Ground-state bootstrap of an anharmonic well in a magnetic field

A spinless particle of unit mass and charge moves in ℝ², with ħ = 1, in a uniform field B = 1 across the plane. H = ½(p − A)² + V, with A = ½B(−y, x) and
  V = 0.25(x² − 1)² + y² + 0.5x²y².
Bound the ground energy E₀ on both sides.

Bounds, including those on trial energies, are rounded outwards (lower ones down, upper ones up). Widths, growth factors and percentages come from the printed numbers, and keep two significant digits.

Expanded,
  H = 0.5p_x² + 0.5p_y² − 0.5xp_y + 0.5yp_x + 0.25x⁴ + 0.5x²y² − 0.375x² + 1.125y² + 0.25.
Means are averaged over the symmetries (x, y) → (−x, −y); y → −y with complex conjugation. The equations of motion are
  i[H, x] = p_x + 0.5y
  i[H, y] = p_y − 0.5x
  i[H, p_x] = 0.5p_y − x³ − xy² + 0.75x
  i[H, p_y] = −0.5p_x − x²y − 2.25y
and stationarity gives
  O = xy: ⟨xp_y⟩ + ⟨yp_x⟩ − 0.5⟨x²⟩ + 0.5⟨y²⟩ = 0
  O = xp_x: ⟨p_x²⟩ + 0.5⟨xp_y⟩ + 0.5⟨yp_x⟩ − ⟨x⁴⟩ − ⟨x²y²⟩ + 0.75⟨x²⟩ = 0
  O = yp_y: ⟨p_y²⟩ − 0.5⟨xp_y⟩ − 0.5⟨yp_x⟩ − ⟨x²y²⟩ − 2.25⟨y²⟩ = 0
No operator lowers the ground energy, so ⟨O†[H, O]⟩ ≥ 0:
  O = x − iy: −⟨xp_y⟩ + ⟨yp_x⟩ + 0.5⟨x²⟩ + 0.5⟨y²⟩ + 1 ≥ 0
  O = p_x + ip_y: −0.5⟨p_x²⟩ − 0.5⟨p_y²⟩ + ⟨x³p_y⟩ − ⟨x²yp_x⟩ + ⟨xy²p_y⟩ − 0.75⟨xp_y⟩ − 2.25⟨yp_x⟩ + 2⟨x²⟩ + 0.5⟨y²⟩ + 0.75 ≥ 0
  O = p_x − ip_y: 0.5⟨p_x²⟩ + 0.5⟨p_y²⟩ − ⟨x³p_y⟩ + ⟨x²yp_x⟩ − ⟨xy²p_y⟩ + 0.75⟨xp_y⟩ + 2.25⟨yp_x⟩ + 2⟨x²⟩ + 0.5⟨y²⟩ + 0.75 ≥ 0
  O = p_x − ix: −⟨p_x²⟩ + 0.5⟨xp_y⟩ − 0.5⟨yp_x⟩ − ⟨x⁴⟩ − ⟨x²y²⟩ + 2.25⟨x²⟩ + 0.5⟨y²⟩ + 0.125 ≥ 0
  O = p_y − iy: −⟨p_y²⟩ + 0.5⟨xp_y⟩ − 0.5⟨yp_x⟩ − ⟨x²y²⟩ + 0.5⟨x²⟩ − 2.25⟨y²⟩ + 1.625 ≥ 0
Products of x and p are Weyl-ordered.

The lowest Landau level and V ≥ 0 give E₀ ≥ 0.5. With mixed moments, H equals 0.92 + 0.5x²y² + Σ v†Gv, where the positive pivots of G's Gaussian elimination show that it is a sum of squares:
  v = (x², 1), G = [0.25, −0.287; −0.287, 0.356], pivots ≈ 0.25, 0.027
    v†Gv = 0.25x⁴ − 0.574x² + 0.356
  v = (p_y, ip_x, iy, x), G = [0.5, −0.243, −0.738, −0.25; −0.243, 0.5, 0.25, 0.288; −0.738, 0.25, 1.125, 0.322; −0.25, 0.288, 0.322, 0.199], pivots ≈ 0.50, 0.38, 0.0048, 0.0014
    v†Gv = 0.5p_x² + 0.5p_y² − 0.5xp_y + 0.5yp_x + 0.199x² + 1.125y² − 1.026
So E₀ ≥ 0.92.

By themselves, squares O†O with O above weight 2 add nothing, since their leading terms can't cancel. They count in the rows that impose both ⟨O†O⟩ ≥ 0 and ⟨O†[H, O]⟩ ≥ 0. The weights are 1 for x and y and 2 for each momentum. The table has the least and greatest ⟨H⟩ that the constraints allow, for all O up to a weight, from exactly checked semidefinite duals. The width between them is relative to E₀ − min V ≈ 1.30.

constraints | free moments | lower | upper | width | seconds
squares only | 9 | 0.94 | none | — | 0.06
both, weight 2 | 7 | 0.94 | 1.65 | 0.55 | 0.09
both, weight 3 | 15 | 1.2978 | 1.341 | 0.033 | 0.2
both, weight 4 | 24 | 1.301657 | 1.30197 | 2.4×10⁻⁴ | 0.3
both, weight 5 | 39 | 1.30168043 | 1.30168095 | 4.0×10⁻⁷ | 1

A trial state with 46 oscillator states a mode gives E₀ ≤ 1.30168052. With constraints left out at weight 4, each bound's distance from the opposite end of the best interval, [1.30168043, 1.30168052], grows by the factor in brackets:

restriction | lower | upper
momenta appear in no product | 1.2916 (×430) | 1.51 (×720)
no product of two momenta | 1.30147 (×9.0) | 1.30234 (×2.3)
no O above weight 2 mixes variables | 1.2959 (×250) | 1.323 (×74)
⟨O†[H, O]⟩ ≥ 0 only to weight 3, stationarity kept | 1.2978 (×160) | 1.341 (×140)
⟨O†O⟩ only to weight 3 | 1.30093 (×32) | 1.313 (×39)

With ⟨H⟩ at most the trial state's energy, the constraints bound other means, beside uncertified values.

mean of | certified at weight 4 | an optimum with squares only
L = xp_y − yp_x | [0.04479, 0.04507] | 0.24
x² + y² | [0.85639, 0.85704] | 1.45
x² − y² | [0.27351, 0.27428] | 0.84
(x² + y²)² | [1.37935, 1.38036] | not fixed

The trial states (x + iy)ᵐ exp(−(x² + y²)/4v) have energies
  m = 0: 0.25/v + 0.25 + 0.75v + 1.25v² ≤ 1.374 at v = 0.38
  m = 1: 0.5/v − 0.25 + 1.5v + 3.75v² ≤ 2.163 at v = 0.35
At B = 0, weight 4 and a trial state put the ground energy in [1.202739, 1.202769], so the diamagnetic shift is in [0.0989114, 0.0989416]. Keeping the zero-field state adds B²⟨x² + y²⟩/8 ≈ 0.1127, which is 14% above the shift's upper bound. In other fields, at weight 4:

B | E₀ | ⟨xp_y − yp_x⟩
0.5 | [1.22806, 1.22858] | [0.0213, 0.0218]
1.5 | [1.41721, 1.41739] | [0.0717, 0.0724]
2 | [1.566537, 1.566612] | [0.1041, 0.1046]